Ising network of six spins with a uniform cavity mode

With Pauli matrices X, Y, Z, and no cut-off on the quanta, whose energy is the unit,
H = h + a†a + gV(a + a†), g = 0.3,
h = X₁ + X₂ + X₃ + X₄ + X₅ + X₆ + 0.25(Z₁Z₂ + Z₂Z₃ + Z₂Z₄ + Z₂Z₅ + Z₃Z₄ + Z₃Z₅ + Z₄Z₅ + Z₅Z₆),
V = Z₁ + Z₂ + Z₃ + Z₄ + Z₅ + Z₆.
Enclose the lowest energy E.

Bounds are rounded outwards (lower ones down, upper ones up). Gaps come from the printed numbers.

h has the lowest level −6.106. With |A|² = A†A, dropping |a + gV|² leaves h − 0.09V² ≥ −6.606, where
V² = 6 + 2(Z₁Z₂ + Z₁Z₃ + Z₁Z₄ + Z₁Z₅ + Z₁Z₆ + Z₂Z₃ + Z₂Z₄ + Z₂Z₅ + Z₂Z₆ + Z₃Z₄ + Z₃Z₅ + Z₃Z₆ + Z₄Z₅ + Z₄Z₆ + Z₅Z₆).
The bound ignores the commutators
C = [h, V] = −2i(Y₁ + Y₂ + Y₃ + Y₄ + Y₅ + Y₆),
D = [V, C] = −4(X₁ + X₂ + X₃ + X₄ + X₅ + X₆),
C†C = 24 + 8(Y₁Y₂ + Y₁Y₃ + Y₁Y₄ + Y₁Y₅ + Y₁Y₆ + Y₂Y₃ + Y₂Y₄ + Y₂Y₅ + Y₂Y₆ + Y₃Y₄ + Y₃Y₅ + Y₃Y₆ + Y₄Y₅ + Y₄Y₆ + Y₅Y₆).

Eigenstates have ⟨[H, Va]⟩ = ⟨(C − V)a − gV²⟩ = 0. Adding cg times this and its adjoint turns the square into |a + g(1 − c)V − gcC|², and leaves h − g²[(1 + c²)V² − c(1 − c)D + c²C†C]. Its lowest level, a lower bound on E for any c, is at least −6.391 at c = 0.15, −6.366 at 0.2, −6.366 at 0.25, −6.391 at 0.3 and −6.526 at 0.4 (near the best of eleven values tried, 10 ms in all). For c = 0.25 the operator is
h − 0.095625V² + 0.016875D − 0.005625C†C = −0.70875 + 0.9325(X₁ + X₂ + X₃ + X₄ + X₅ + X₆) − 0.045(Y₁Y₂ + Y₁Y₃ + Y₁Y₄ + Y₁Y₅ + Y₁Y₆ + Y₂Y₃ + Y₂Y₄ + Y₂Y₅ + Y₂Y₆ + Y₃Y₄ + Y₃Y₅ + Y₃Y₆ + Y₄Y₅ + Y₄Y₆ + Y₅Y₆) + 0.05875(Z₁Z₂ + Z₂Z₃ + Z₂Z₄ + Z₂Z₅ + Z₃Z₄ + Z₃Z₅ + Z₄Z₅ + Z₅Z₆) − 0.19125(Z₁Z₃ + Z₁Z₄ + Z₁Z₅ + Z₁Z₆ + Z₂Z₆ + Z₃Z₆ + Z₄Z₆).

The adiabatic bound works with the coordinate q = (a + a†)/2 instead. The zero-point energy of an oscillator of frequency κ gives a†a ≥ (1 − κ²)q² − (1 − κ)/2, and what is left can be minimized at each q. The lowest level of h + 0.6qV is concave in q, so it lies above its chords, and its slope is at most 3.6 in size. At q = 0, ±0.4, …, ±2.4 it is at least −6.107, −6.212, −6.522, −7.02, −7.686, −8.496, −9.431. With κ = 0.6 the worst piece is −5.902 − 0.775q + 0.64q² − 0.2, at q ≈ 0.605, so E ≥ −6.337. A finer and wider grid gives −6.313 at κ = 0.6, and a coherent state at q = 0 gives E ≤ −6.106.

Ritz gives −6.224 with 1 quantum, −6.2486 with 2, −6.25629 with 4 and −6.2566947 with 8. From below, E ≥ x if every 64×64 pivot Fₙ = h + n − x − (n + 1)g²VFₙ₊₁⁻¹V is positive, where a completed square shows Fₙ ≥ n/2 for large n. With that and Ritz at 24 quanta, E is in [−6.2566953, −6.2566952] (0.1 s). Relative to the shift from h's level (≈ 0.151) the gaps are 231% (square), 72% (commutator) and 37% (adiabatic).

uncertified means | h | V² | D | C†C
lowest level at c = 0 | −5.99 | 6.84 | 23.74 | 21.10
at c = 0.25 | −6.03 | 6.33 | 23.74 | 22.90
Ritz state, with ⟨a†a⟩ ≈ 0.094 | −5.95 | 5.75 | 23.27 | 29.87

As g varies, with the lower bounds on the left:
g | square | commutator (c) | adiabatic (κ) | E | coherent state
0.075 | −6.133 | −6.119 (0.2) | −6.122 (0.97) | [−6.114, −6.113] | −6.106
0.15 | −6.214 | −6.160 (0.2) | −6.157 (0.9) | [−6.138, −6.137] | −6.106
0.225 | −6.363 | −6.235 (0.2) | −6.213 (0.8) | [−6.181, −6.180] | −6.106
0.3 | −6.606 | −6.366 (0.25) | −6.313 (0.6) | [−6.257, −6.256] | −6.106
0.45 | −7.826 | −7.459 (0.2) | −7.524 (0.05) | [−7.150, −7.149] | −7.035
0.6 | −12.020 | −11.923 (0.05) | −12.287 (0) | [−11.809, −11.808] | −11.785